Stability against breakup of a negative biexciton with hole mass 10 and electron masses 10, 10 and 1

Five point charges move in continuous three-dimensional space, with H = Σ pᵢ²/2mᵢ + Σᵢ<ⱼ qᵢqⱼ/rᵢⱼ and ħ = 1. Particles 1 to 5 have charges +1, +1, −1, −1, −1 and masses 10, 10, 10, 10, 1. E is the bottom of the spectrum, at zero total momentum, with identical particles symmetric in space. Labels such as 13 name groups of particles. Is there a bound state, and by how much?

All bounds are rounded outwards (lower ones down, upper ones up). Percentages come from the printed numbers and, except the first trial function's, are rounded down.

By the HVZ theorem the continuum starts at the lowest breakup into two fragments. A trial energy proves binding only against lower bounds on those. A fragment with no attraction counts as 0, and a pair with attraction −g/r and ν = 1/mᵢ + 1/mⱼ has −g²/(2ν). Triples are bounded below by a verified local energy (Barta) or by their pairs, and quadruples by a splitting into triples or by H₂'s clamped-nuclei curve. Upper bounds come from Gaussians or from their own breakups. Rounded outwards:
13, 14, 23, 24: g = 1, ν = 0.2, energy −2.5
15, 25: g = 1, ν = 1.1, energy [−0.454546, −0.454545]
123, 124: [−2.643740, −2.620040], at least 4.8% below its pair 13
125: [−0.503270, −0.501799], at least 10% below its pair 15
134, 234: [−2.643740, −2.620040], at least 4.8% below its pair 13
135, 145, 235, 245: [−2.504100, −2.500000], not shown to be below its pair 13
1234: [−5.701031, −5.160016]
1235, 1245: [−3.417193, −3.079489]
1345, 2345: [−2.778991, −2.620040]

The breakups, up to symmetry, are:
fragments | their charges | energy
1234 + 5 | 0, −1 | [−5.701031, −5.160016]
135 + 24 | −1, 0 | [−5.004100, −5.000000]
1235 + 4 | 0, −1 | [−3.417193, −3.079489]
134 + 25 | −1, 0 | [−3.098286, −3.074585]
123 + 45 | +1, −2 | [−2.643740, −2.620040]
1345 + 2 | −2, +1 | [−2.778991, −2.620040]
125 + 34 | +1, −2 | [−0.503270, −0.501799]
345 + 12 | −3, +2 | 0
The lowest is 1234 + 5.

A first trial function is exp(−Σ aᵢⱼrᵢⱼ²), with a₁₃ = a₁₄ = a₂₃ = a₂₄ = 3.0, a₁₅ = a₂₅ = 0.0016 and the rest zero. Its kinetic energy is (3/2)Σaν ≈ (3/2)(4 × 3.0 × 0.2 + 2 × 0.0016 × 1.1) ≈ 3.61. Each ⟨1/r⟩ is √(8/(πΩ)), where Ω is the pair's resistance in a network of conductances aᵢⱼ: Ω₁₂ = 0.3332, Ω₁₃ = Ω₁₄ = Ω₂₃ = Ω₂₄ = 0.2500, Ω₁₅ = Ω₂₅ = 312.6, Ω₃₄ = 0.3333, Ω₃₅ = Ω₄₅ = 312.7. The potential energy is 2.765 − 4 × 3.192 − 2 × 0.09026 + 2.764 + 2 × 0.09024 ≈ −7.24. The total, about −3.63, is 36% short of −5.701031.

Sums of such Gaussians, symmetrized and with every aᵢⱼ locally optimized as a random search adds terms, under a growing cap on their widths, give in ball arithmetic the upper bounds U. Margins are relative, and rounded down.
Gaussians | U | margin below −5.701031 | below −5.160016 (no proof) | seconds
1 | −4.5607 | −20.1% | −11.7% | 0.1
4 | −5.0138 | −12.1% | −2.84% | 0.4
12 | −5.1404 | −9.84% | −0.381% | 0.9
35 | −5.157975 | −9.53% | −0.0396% | 2.3
100 | −5.159840 | −9.50% | −0.00342% | 5.9
300 | −5.159955 | −9.50% | −0.00119% | 36

The best U stays 6.1×10⁻⁵ above the fragments' upper bound, with ⟨r₃₅⟩ = 120 in the last trial state. So no binding is found, though these bounds don't exclude it. A separate splitting of H into triples gives E ≥ −6.197, so the binding energy is at most 1.04.